The best shape of cluster for the attractive Hubbard model on the tetragonal lattice of chains at n = 1

Spin-½ electrons move on an infinite three-dimensional lattice. The bond vectors, in the lattice basis, are of two types:
  α (chains): (1,0,0), with t = 1
  β (between chains): (0,1,0), (0,0,1), with t = 0.3
Each site has six bonds.

  H = −Σ_bonds t T_ij + Σ_sites (U/2) q_i²,

with T_ij = Σ_σ (c†_iσ c_jσ + h.c.) and q_i = n_i − 1. Here U = −8. There is n = 1 electron per site, and e is the ground-state energy per site.

Which of these clusters of four sites gives the highest lower bound on e? Sites are named by position, so 100 is the site at (1,0,0).
  (a) 000 001 010 101
  (b) 010 011 100 110
  (c) 000 001 010 100
  (d) 000 001 100 200
  (e) 010 100 110 200
  (f) 010 100 110 210
  (g) 000 001 100 101

Bounds are rounded outwards (lower ones down, upper ones up), and probabilities so that they add up to 1; a tiny safety margin can shift even round values. Gaps come from the printed numbers.

Averaging a ground state over the lattice's symmetries keeps its energy and gives equivalent terms equal means. So if a cluster operator h has the same total coefficient, for each type of term, as one cell of H, then e = ⟨h⟩, which is at least the lowest level λ of h over all sectors of particle number and Sᶻ. Particle–hole symmetry makes a chemical potential unnecessary. A cluster's means refer to the lowest state of h, or to a mixture if there are several. A cell has one α bond and two β bonds, so with the sites numbered as listed, equal weights are:
cluster | bonds | shape | weight of a bond (α, β) | of a site
(a) | α 24, β 12 13 | path | 1, 1 | 1/4
(b) | α 14, β 12 34 | path | 1, 1 | 1/4
(c) | α 14, β 12 13 | star | 1, 1 | 1/4
(d) | α 13 34, β 12 | path | 1/2, 2 | 1/4
(e) | α 13 24, β 23 | path | 1/2, 2 | 1/4
(f) | α 13 34, β 23 | star | 1/2, 2 | 1/4
(g) | α 13 24, β 12 34 | 4-ring | 1/2, 1 | 1/4

Upper bounds come from trial states. Uncorrelated sites, filled at random so as to minimize just the on-site terms, have energy −4. A BCS state (on-site pair amplitudes up to 0.47) gives e ≤ −4.2852. Separate rods holding 2/3 of the bonds, in matrix-product states of bond dimension 120, give e ≤ −4.3192. A gap is the distance from a lower bound to −4.3192, relative to the energy −4 + 4.3192 = 0.3192 gained over the uncorrelated sites.

N lists the particle numbers in one optimal mixture, with uncertified probabilities.
cluster | equal weights | optimized weights | gap | N | seconds
(a) | −5.4430 | −5.0299 | 223% | 2 (0.059), 3 (0.068), 4 (0.746), 5 (0.068), 6 (0.059) | <0.1
(b) | −5.3272 | −4.9976 | 213% | 4 | <0.1
(c) | −5.3192 | −4.9230 | 189% | 2 (0.251), 3 (0.103), 4 (0.292), 5 (0.103), 6 (0.251) | <0.1
(d) | −5.1153 | −4.9209 | 189% | 3 (0.01), 4 (0.98), 5 (0.01) | <0.1
(e) | −5.0553 | −4.9976 | 213% | 4 | <0.1
(f) | −4.9155 | −4.7006 | 119% | 2 (0.334), 4 (0.333), 6 (0.333) | <0.1
(g) | −4.8721 | −4.8721 | 173% | 4 | <0.1

Cluster (f) is best after optimization, while with equal weights (g) is best. More bonds do not settle it: (g) has 4, against 3 in (f). Reweighting helps (a) most, by 0.4131.

The weights of (a) round to
  h = −T_24 − 0.6 T_12 + 0.04 q_1² − 3.11 q_2² − 0.93 q_4².
With 0, 1, 2, … electrons the lowest levels are about −4.00, −4.19, −5.030, −5.030, −5.030, −5.030, −5.030, −4.19, −4.00. The proved minimum gives e ≥ −5.0303. A separate certificate, not shown, has less rounded coefficients, and its own minimum over all particle numbers gives −5.0299.

For (f), h is the sum over rows of the coefficient times the average of the operators.
operators | equal share | mean at equal shares (uncertified) | optimized coefficient, rounded
q_i², total −4:
  q_1², q_4² | 1/2 | 0.91 | −0.2
  q_2² | 1/4 | 0.86 | −0.35
  q_3² | 1/4 | 0.74 | −3.45
The terms that leave no choice add −(T_13 + T_34)/2 − 0.6 T_23.
The levels are about −4.00, −4.08, −4.701, −4.63, −4.701, −4.63, −4.701, −4.08, −4.00. The proved minimum gives e ≥ −4.7006. Equal weights let ⟨q_1²⟩ exceed ⟨q_3²⟩ by 0.17, and the optimum brings both to about 0.85.

The gap 0.3814 of (f) splits among the terms of H by the difference of their uncertified means:
term | coefficient per site | mean in the bound | in the best trial state | part of the gap
T_ij on α bonds | −1 | 0.7775 | 0.5701 | 0.207
T_ij on β bonds | −0.6 | 0.8685 | 0.0342 | 0.501
q_i² | −4 | 0.8505 | 0.9322 | −0.327

Two shapes can share H, each adding its own λ. Pairing (f) with (c) gives −4.6977, and pairing it with (a), (b), (d), (e) or (g) gains nothing at this precision.

Result: −4.6977 ≤ e ≤ −4.3192, a gap of 119%. The lower bound comes from pairing (f) with (c), by a separate certificate that is not shown. The best mean-field energy found, −4.2852, is too high by 0.0340 to 0.4125.

With U set to zero, the optimized bounds become (a) −2.3324, (b) −2.3324, (c) −2.1726, (d) −2.2628, (e) −2.3324, (f) −1.8548 and (g) −2.0001, so the lead is unchanged.